Sturmian bounds for Li₂HeH₂⁹⁺ as an evenly spaced chain

Nuclei 1–5, of charges 1, 1, 3, 3, 2, are fixed on the z axis at 0, 0.8, 1.6, 2.4 and 3.2. An electron in ℝ³, at distances r₁, …, r₅ from them, has H = −½Δ − 1/r₁ − 1/r₂ − 3/r₃ − 3/r₄ − 2/r₅ in atomic units. We enclose its ground energy E.

Bounds are rounded outwards (lower ones down, upper ones up), and the ratios Mv/v up for E's lower bound and down for its upper one. Gaps and percentages of −E come from the printed bounds.

The point group is C∞v, and no two sites are equivalent. The table gives the distances Rᵢⱼ, the potential of the other charges Zⱼ, and ⟨H⟩ (rounded up) in each nucleus's own 1s orbital. Distances, overlaps and matrices are shown rounded, but used unrounded.
site | to 1 | to 2 | to 3 | to 4 | to 5 | Σ Zⱼ/Rᵢⱼ | 1s energy
1 | 0 | 0.8 | 1.6 | 2.4 | 3.2 | 5.00 | −4.80
2 | 0.8 | 0 | 0.8 | 1.6 | 2.4 | 7.71 | −6.16
3 | 1.6 | 0.8 | 0 | 0.8 | 1.6 | 6.88 | −11.2
4 | 2.4 | 1.6 | 0.8 | 0 | 0.8 | 7.29 | −11.6
5 | 3.2 | 2.4 | 1.6 | 0.8 | 0 | 6.35 | −7.94
Site 4 gives E ≤ −11.6, and merging all 10 units of charge gives E ≥ −50.

In the inner product of −½Δ + k²/2, k/rᵢ = Σₙ Pᵢₙ/n, where Pᵢₙ projects on the n² Sturmians of shell n about site i (hydrogen orbitals, all with exponent k). So H ≥ −k²/2 exactly when K = Σ ZᵢPᵢₙ/n is at most k (Birman–Schwinger). Past shell N, replacing 1/n by 1/(N+1) raises K and gives a lower bound on E, while replacing it by 0 gives an upper bound. As Σₙ Pᵢₙ = 1, either leaves a finite matrix.

For N = 1, K ≤ 5 + ½Σ ZᵢPᵢ₁, and that sum's nonzero eigenvalues are those of Mᵢⱼ = S(Rᵢⱼ)Zⱼ, with the overlap S(R) = (1+kR)e^(−kR). For a positive v, the top one lies between the least and greatest (Mv)ᵢ/vᵢ (Collatz–Wielandt). At k = 6.6, S(0.8) = 0.032 and the rest are under 0.0005. Here are M and a v:
M | 1 | 2 | 3 | 4 | 5 | v | Mv/v
1 | 1 | 0.032 | 0.001 | <0.001 | <0.001 | 1 | 1.033
2 | 0.032 | 1 | 0.096 | 0.001 | <0.001 | 1 | 1.129
3 | <0.001 | 0.032 | 3 | 0.096 | 0.001 | 1 | 3.129
4 | <0.001 | <0.001 | 0.096 | 3 | 0.064 | 1 | 3.161
5 | <0.001 | <0.001 | 0.001 | 0.096 | 2 | 1 | 2.097
So K ≤ 5 + 3.161/2 ≤ 6.6, and E ≥ −21.78.
For the upper bound, K ≥ Σ ZᵢPᵢ₁. At k = 3.7, S(0.8) = 0.205, S(1.6) = 0.019, S(2.4) = 0.0014 and the rest are under 0.0005. Here are M and a v:
M | 1 | 2 | 3 | 4 | 5 | v | Mv/v
1 | 1 | 0.205 | 0.056 | 0.004 | <0.001 | 0 | –
2 | 0.205 | 1 | 0.616 | 0.056 | 0.003 | 2 | 4.390
3 | 0.019 | 0.205 | 3 | 0.616 | 0.037 | 10 | 3.733
4 | 0.001 | 0.019 | 0.616 | 3 | 0.410 | 11 | 3.712
5 | <0.001 | 0.001 | 0.056 | 0.616 | 2 | 4 | 3.832
So K reaches 3.712 ≥ 3.7, and E ≤ −6.845.

More shells, with k tuned, give these bounds in interval arithmetic. Only functions invariant under C∞v are needed, as the ground state is positive.
N | functions | tail 10/(N+1) | lower | upper | gap/(−E) | time
1 | 5 | 5 | −21.5 | −6.9 | 118% | 20 ms
2 | 15 | 10/3 | −15.4 | −8.7 | 54% | 20 ms
3 | 30 | 5/2 | −13.6 | −10.3 | 27% | 20 ms
4 | 50 | 2 | −13.0 | −11.2 | 15% | 20 ms
6 | 105 | 10/7 | −12.52 | −11.93 | 4.8% | 30 ms
8 | 180 | 10/9 | −12.42 | −12.17 | 2.0% | 40 ms
12 | 390 | 10/13 | −12.362 | −12.288 | 0.60% | 0.1 s
16 | 680 | 10/17 | −12.348 | −12.314 | 0.28% | 0.4 s
20 | 1050 | 10/21 | −12.343 | −12.323 | 0.16% | 0.9 s
From N = 12 to 20 the gap falls like N^−2.6. The upper bound passes site 4's −11.6 by N = 6. An uncertified Ritz calculation in 242 Gaussians gives −12.335.

A cut only misprices the weight beyond it. Here, uncertified, are the N = 20 trial state's weights ⟨Pᵢₙ⟩ in percent, the Gaussians' ⟨1/rᵢ⟩ = −∂E/∂Zᵢ, and the same derivative of the N = 2 lower bound.
site | n=1 | 2 | 3 | 4 | 5 | 6 | 7 | 8 | n>8 | ⟨1/rᵢ⟩ | at N=2
1 | <0.1 | 0.1 | 0.8 | 4.4 | 12.9 | 21.0 | 20.0 | 12.9 | 27.9 | 0.494 | 1.61
2 | 0.9 | 6.3 | 19.1 | 25.8 | 19.0 | 10.8 | 5.4 | 3.2 | 9.5 | 0.843 | 1.64
3 | 39.7 | 23.4 | 19.9 | 9.2 | 3.1 | 1.4 | 0.8 | 0.5 | 2.0 | 2.13 | 3.20
4 | 54.8 | 21.9 | 13.5 | 4.7 | 2.1 | 0.8 | 0.5 | 0.4 | 1.3 | 2.51 | 3.48
5 | 2.6 | 10.7 | 25.1 | 26.7 | 15.0 | 7.1 | 3.5 | 2.1 | 7.2 | 0.985 | 1.69
So ⟨−½Δ⟩ ≈ −12.34 + 0.494 + 0.843 + 3×2.13 + 3×2.51 + 2×0.985 ≈ 4.9. Cutting only some sites from 16 shells to 2 drops the lower bound from −12.35 to −13.08 for {5} (5.9% of −E), −13.05 for {1} (5.7%), −12.76 for {2} (3.3%), −12.69 for {3} (2.8%) and −12.56 for {4} (1.7%).

Changing the charge of {5}, at N = 16:
charge | E
0.5 | [−10.999, −10.972]
1 | [−11.425, −11.395]
1.5 | [−11.873, −11.840]
2 | [−12.348, −12.314]
2.5 | [−12.864, −12.828]
3 | [−13.450, −13.411]
E is concave in it, with slope −⟨1/r₅⟩. So the chords from 2 to 1 and 2.5 prove 0.88 ≤ ⟨1/r₅⟩ ≤ 1.10.